Exactly solvable pieces for the spin-5/2 Heisenberg model on the frustrated bilayer square lattice, J = (1, 1, 1)

Spins 5/2 sit on the infinite frustrated bilayer square lattice. Its 2D cell has two sites (A1, A2), and A1(1,0) is A1 shifted by (1,0) cells. Each cell's nine bonds form three symmetry classes:
class 1, J₁ = 1: A1–A1(1,0), A1–A1(0,1), A2–A2(1,0), A2–A2(0,1) (in a layer, making separate nets)
class 2, J₂ = 1: A1–A2 (rungs, making dimers)
class 3, J₃ = 1: A1–A2(1,0), A1–A2(−1,0), A1–A2(0,1), A1–A2(0,−1) (diagonals between the layers, making separate nets)
H = Σ J Sᵢ·Sⱼ counts each bond once, with ħ = 1. Bound the ground-state energy per site, e.

Decimal bounds are rounded outwards (lower ones down, upper ones up). Gaps and percentages come from the printed numbers.

Let cₖ be the mean of ⟨S·S⟩ over class k. The classes have 2, 1/2 and 2 bonds per site, so e = 2c₁ + (1/2)c₂ + 2c₃. An operator inequality on a small piece, averaged over its symmetry copies, constrains c₁, c₂ and c₃ in any state. Minimizing e under such constraints gives a lower bound. A piece's sites are numbered as listed, and a sum of spins shares its letter with its quantum number.

Single bonds allow −35/4 ≤ c₁, c₂, c₃ ≤ 25/4, so e ≥ −315/8, with the optimum c = (−35/4, −35/4, −35/4).

Stars.
(a) On the nine-arm star {A1, A2, A1(1,0), A1(−1,0), A1(0,1), A1(0,−1), A2(1,0), A2(−1,0), A2(0,1), A2(0,−1)}, K = S₂+…+S₁₀ and T = S₁+K give S₁·K = (1/2)T(T+1) − (1/2)K(K+1) − 35/8, with minimum −235/4 at (K, T) = (45/2, 20) (next −225/4 at (43/2, 19), then −215/4 at (41/2, 18)). Its bonds 1–3, 1–4, 1–5, 1–6 (class 1), 1–2 (class 2) and 1–7, 1–8, 1–9, 1–10 (class 3) give 4c₁ + c₂ + 4c₃ ≥ −235/4, which the last optimum's −315/4 violates.
By (a), e = (1/2)(4c₁ + c₂ + 4c₃) ≥ −235/8, now at c = (−25/4, −25/4, −55/8).

Simplices.
(b) On the tetrahedron {A1, A2, A1(1,0), A2(1,0)}, T = S₁+S₂+S₃+S₄ gives S₁·S₂ + S₁·S₃ + S₁·S₄ + S₂·S₃ + S₂·S₄ + S₃·S₄ = (1/2)T(T+1) − 35/2, with minimum −35/2 at T = 0 (next −33/2 at 1, then −29/2 at 2). Its bonds 1–3, 2–4 (class 1), 1–2, 3–4 (class 2) and 1–4, 2–3 (class 3) give 2c₁ + 2c₂ + 2c₃ ≥ −35/2, which the last optimum's −155/4 violates.
The new optimum also rests on a piece of an earlier kind.
(c) On the eight-arm star {A1, A1(1,0), A1(−1,0), A1(0,1), A1(0,−1), A2(1,0), A2(−1,0), A2(0,1), A2(0,−1)}, K = S₂+…+S₉ and T = S₁+K give S₁·K = (1/2)T(T+1) − (1/2)K(K+1) − 35/8, with minimum −105/2 at (K, T) = (20, 35/2) (next −50 at (19, 33/2), then −95/2 at (18, 31/2)). Its bonds 1–2, 1–3, 1–4, 1–5 (class 1) and 1–6, 1–7, 1–8, 1–9 (class 3) give 4c₁ + 4c₃ ≥ −105/2, which the last optimum's −105/2 just meets.
By (c) and (b), e = (3/8)(4c₁ + 4c₃) + (1/4)(2c₁ + 2c₂ + 2c₃) ≥ −315/16 − 35/8 = −385/16, now at c = (−25/4, 35/8, −55/8).

Complete multipartite pieces.
(d) On the square {A1, A1(1,0), A2, A2(1,0)} (opposite corners first), K = S₁+S₂, L = S₃+S₄ and T = K+L give K·L = (1/2)T(T+1) − (1/2)L(L+1) − (1/2)K(K+1), with minimum −30 at (K, L, T) = (5, 5, 0) (next −29 at (5, 5, 1)). Its bonds 1–3, 2–4 (class 2) and 1–4, 2–3 (class 3) give 2c₂ + 2c₃ ≥ −30, which the last optimum's −5 satisfies.
They gain nothing, as c = (−25/4, 35/8, −55/8) still satisfies all 9 inequalities kept for these pieces. The others aren't listed here.

Pieces with weighted inner bonds.
(e) On the four-triangle windmill {A1, A1(1,0), A2(1,0), A1(−1,0), A2(−1,0), A1(0,1), A2(0,1), A1(0,−1), A2(0,−1)}, K = S₂+S₃, L = S₄+S₅, M = S₆+S₇, N = S₈+S₉, P = K+L+M+N and T = S₁+P give 2S₁·P + S₈·S₉ + S₆·S₇ + S₄·S₅ + S₂·S₃ = T(T+1) − P(P+1) + (1/2)N(N+1) + (1/2)M(M+1) + (1/2)L(L+1) + (1/2)K(K+1) − 175/4, with minimum −80 at (K, L, M, N, P, T) = (4, 4, 4, 4, 16, 27/2), (4, 4, 4, 5, 17, 29/2), (4, 4, 5, 5, 18, 31/2), (4, 5, 5, 5, 19, 33/2) and (5, 5, 5, 5, 20, 35/2) (next −79), up to swapping like groups of sites. Its four class-1, four class-2 and four class-3 bonds, counted with their weights, give 8c₁ + 4c₂ + 8c₃ ≥ −80, which the last optimum's −175/2 violates.
By (c) and (e), e = (1/4)(4c₁ + 4c₃) + (1/8)(8c₁ + 4c₂ + 8c₃) ≥ −105/8 − 10 = −185/8, now at c = (−25/4, 25/4, −55/8).

Trial states give upper bounds.
Put the whole cell up, reversing with each step along the first or second axis. Then 4 of 4, 0 of 1 and 4 of 4 bonds are antiparallel, so c = (−25/4, 25/4, −25/4) and e ≤ −175/8 = −21.875.
On each antiparallel bond, with i up and j down, now apply exp(−2iθ SˣᵢSʸⱼ), and write s = sin θ, u = cos θ. These gates commute, and a partner of spin S shortens a site's mean spin by u^(2S). Summing 2S over a site's partners gives m = 40. With g = uᵐ⁻¹, a gated bond's ⟨S·S⟩ is multiplied by gᵢgⱼ + s(gᵢ + gⱼ), and any other's by u^(2S) for each partner that its ends don't share:
  c₁ = −(25/4)u⁷⁸ − (25/2)su³⁹
  c₂ = 25/4
  c₃ = −(25/4)u⁷⁸ − (25/2)su³⁹
At s = 0.03, c ≈ (−6.4028, 6.25, −6.4028) and e ≤ −22.4862.

Each row keeps the pieces above it, except in the last column. Gaps run from the exact fractions above to the −22.4862 of the gated state, relative to its magnitude.
pieces added | inequalities kept for these pieces (the strongest for each left side) | e ≥ | gap | e ≥ from these and single bonds
single bonds | 6 | −39.3750 | 75% | −39.3750
stars | 19 | −29.3750 | 31% | −29.3750
simplices | 1 | −24.0625 | 7.0% | −26.8750
complete multipartite pieces | 9 | −24.0625 | 7.0% | −30.4688
pieces with weighted inner bonds | 488 | −23.1250 | 2.8% | −23.1250
The last column also rests on:
  2c₁ + 2c₂ ≥ −30, from equal weights on the square {A1, A2(1,0), A2, A1(1,0)} (opposite corners first)
  8c₁ + 8c₃ ≥ −105, from equal weights on the complete bipartite graph of 2 + 8 sites {A1, A2, A1(1,0), A1(−1,0), A1(0,1), A1(0,−1), A2(1,0), A2(−1,0), A2(0,1), A2(0,−1)}
  for simplices, e = (3/2)(−c₂) + (2c₁ + 2c₂ + 2c₃) ≥ −75/8 − 35/2 = −215/8
  for complete multipartite pieces, e = (1/8)(2c₂ + 2c₃) + (1/8)(2c₁ + 2c₂) + (7/32)(8c₁ + 8c₃) ≥ −15/4 − 15/4 − 735/32 = −975/32
  for pieces with weighted inner bonds, e = (1/2)(−c₂) + (1/4)(8c₁ + 4c₂ + 8c₃) ≥ −25/8 − 20 = −185/8
Of the inequalities kept in all rows together, 510 aren't printed above, as no bound in the table needs them.

So −23.1250 ≤ e ≤ −22.4862. The gated state leaves slack 1.2776 in (c) and 2.5552 in (e). Multiplied by 1/4 and 1/8, that is 50% and 50% of the gap of 0.6388. With e ≤ −22.4862, single bonds and the lettered inequalities force c₁ ≤ −3.736; c₂ ≥ 4.972; c₃ ≤ −3.736.

Varying J₃ alone also uses:
  4c₁ ≥ −55/2, from equal weights on the four-arm star {A1, A1(1,0), A1(−1,0), A1(0,1), A1(0,−1)}
  4c₃ ≥ −55/2, from equal weights on the four-arm star {A1, A2(1,0), A2(−1,0), A2(0,1), A2(0,−1)}
  20c₁ + 5c₂ + 4c₃ ≥ −575/4, from weights 5 (1–2, 1–3, 1–4, 1–5, 1–6) and 1 (2–3, 2–4, 2–5, 2–6) on the 6-site piece {A1, A2, A1(1,0), A1(−1,0), A1(0,1), A1(0,−1)}
  48c₁ + 44c₂ + 48c₃ ≥ −385, from weights 11 (1–2, 3–4, 5–6, 7–8) and 6 (1–5, 1–6, 1–7, 1–8, 2–5, 2–6, 2–7, 2–8, 3–5, 3–6, 3–7, 3–8, 4–5, 4–6, 4–7, 4–8) on the 8-site piece {A1, A2, A1(1,1), A2(1,1), A1(1,0), A2(1,0), A1(0,1), A2(0,1)}
The bound is then a broken line:
J₃ | optimal c | e ≥
0 to 1/5 | (−25/4, −35/4, 25/4) | −135/8 + (25/2)J₃
1/5 to 3/11 | (−55/8, −5/4, 0) | −115/8
3/11 to 1/2 | (−55/8, 19/4, −11/2) | −91/8 − 11J₃
1/2 to 1 | (−55/8, 25/4, −25/4) | −85/8 − (25/2)J₃
1 to 2 | (−25/4, 25/4, −55/8) | −75/8 − (55/4)J₃